First stop band of a dielectric stack of five layers

An infinite stack of period 1 has thicknesses d = 0.3, 0.25, 0.2, 0.05 and 0.2 and permittivities ε = 1, 2.25, 2, 16 and 3. Let ν be the period over the vacuum wavelength, and λ = (2πν)². At normal incidence −(p u′)′ = λ w u, with p = 1 and w = ε. Bound the edges ν₁ and ν₂ of the first gap.

Bounds are rounded outwards (lower ones down, upper ones up). Percentages come from the printed numbers, and those after “at least” are rounded down.

The edges are the two lowest antiperiodic eigenvalues λⱼ = 1/xⱼ, and by Hadamard's theorem the period's transfer matrix has (2 + tr T)/4 = Π(1 − λxⱼ). A layer with r = d/p, m = wd and φ² = λrm multiplies (u, pu′) by [[cos φ, r sin φ/φ], [−λm sin φ/φ, cos φ]]. The running product T is a power series with exact rational coefficients, shown here cut short and rounded:

through layer | r | m | T₁₁ | T₁₂ | T₂₁ | T₂₂
1 | 0.3 | 0.3 | 1 − 0.045λ + 0.0003375λ² | 0.3 − 0.0045λ | −0.3λ + 0.0045λ² | 1 − 0.045λ + 0.0003375λ²
2 | 0.25 | 0.5625 | 1 − 0.19031λ + 0.0072083λ² | 0.55 − 0.042703λ | −0.8625λ + 0.064090λ² | 1 − 0.28406λ + 0.010812λ²
3 | 0.2 | 0.4 | 1 − 0.40281λ + 0.030205λ² | 0.75 − 0.12418λ | −1.2625λ + 0.18005λ² | 1 − 0.54406λ + 0.042456λ²
4 | 0.05 | 0.8 | 1 − 0.48594λ + 0.047752λ² | 0.8 − 0.16672λ | −2.0625λ + 0.53288λ² | 1 − 1.1641λ + 0.15675λ²
5 | 0.2 | 0.6 | 1 − 0.95844λ + 0.19233λ² | 1 − 0.45153λ | −2.6625λ + 0.96019λ² | 1 − 1.7041λ + 0.33682λ²

The full, unrounded product has
(2 + tr T)/4 ≈ 1 − 0.665625 λ + 0.1322896 λ² − 0.01024619 λ³ + 0.0004199892 λ⁴ − 1.064102×10⁻⁵ λ⁵ + …

The xⱼ are the Green's operator's eigenvalues, all positive, and Newton's identities give its traces sₙ = Σ xⱼⁿ:
s₁ = Σr Σm/4 = 1×2.6625/4 = 0.665625
s₂ ≈ 0.665625 s₁ − 0.1322896 × 2 ≈ 0.1784774
s₃ ≈ 0.665625 s₂ − 0.1322896 s₁ + 0.01024619 × 3 ≈ 0.06148232
s₄ ≈ 0.665625 s₃ − 0.1322896 s₂ + 0.01024619 s₁ − 0.0004199892 × 4 ≈ 0.02245363
s₅ ≈ 0.665625 s₄ − 0.1322896 s₃ + 0.01024619 s₂ − 0.0004199892 s₁ + 1.064102×10⁻⁵ × 5 ≈ 0.008414589

Since x₁ ≤ s₁, ν₁ ≥ 0.195 (Lyapunov, Krein). The ratio sₙ/sₙ₋₁ bounds x₁ from below, being a weighted mean of the xⱼ. Likewise the roots of (s₃ − xs₂)(s₅ − xs₄) = (s₄ − xs₃)² are Ritz values, and bound x₁ and x₂ from below. From these s₂ to s₅, x² − 0.533501x + 0.0579751 ≈ 0, so x₁ ≥ 0.38155 and x₂ ≥ 0.151. Each leaves less of s₅ for the other: x₁⁵ + x₂⁵ ≤ s₅, with x₂ ≤ x₁, gives x₁ ≤ 0.38388 and x₂ ≤ 0.202. The exact traces confirm all four. Without rounding, in terms of ν = 1/(2π√x), and ending at other traces, against a true gap of about 0.12546 (uncertified, from the roots of 2 + tr T):

last trace | ν₁ | ν₂ | share of the gap proved
1 | ≥ 0.195 | ≥ 0.275 | none
2 | [0.244, 0.308] | ≥ 0.291 | none
3 | [0.253, 0.272] | ≥ 0.303 | 24.7%
4 | [0.2558, 0.2616] | [0.320, 0.612] | 46.5%
5 | [0.25688, 0.25766] | [0.355, 0.409] | 77.6%
6 | [0.257093, 0.257157] | [0.376, 0.387] | 94.7%
7 | [0.2571125, 0.2571173] | [0.3813, 0.3832] | 99.0%
8 | [0.2571140, 0.2571144] | [0.38237, 0.38268] | 99.8%
9 | [0.2571141, 0.2571142] | [0.382538, 0.382590] | 99.97%

Nine traces take 17 ms and forbid 0.2571142 < ν < 0.382538, a band 39% as wide as its central frequency. By their upper bounds, the two edges supply at least 57% and 25% of s₁, and 91% and 8.4% of s₃. The travel time is Σ√(rm) ≈ 0.300 + 0.375 + 0.283 + 0.200 + 0.346, so Bragg's condition gives ν ≈ 0.332, inside the gap.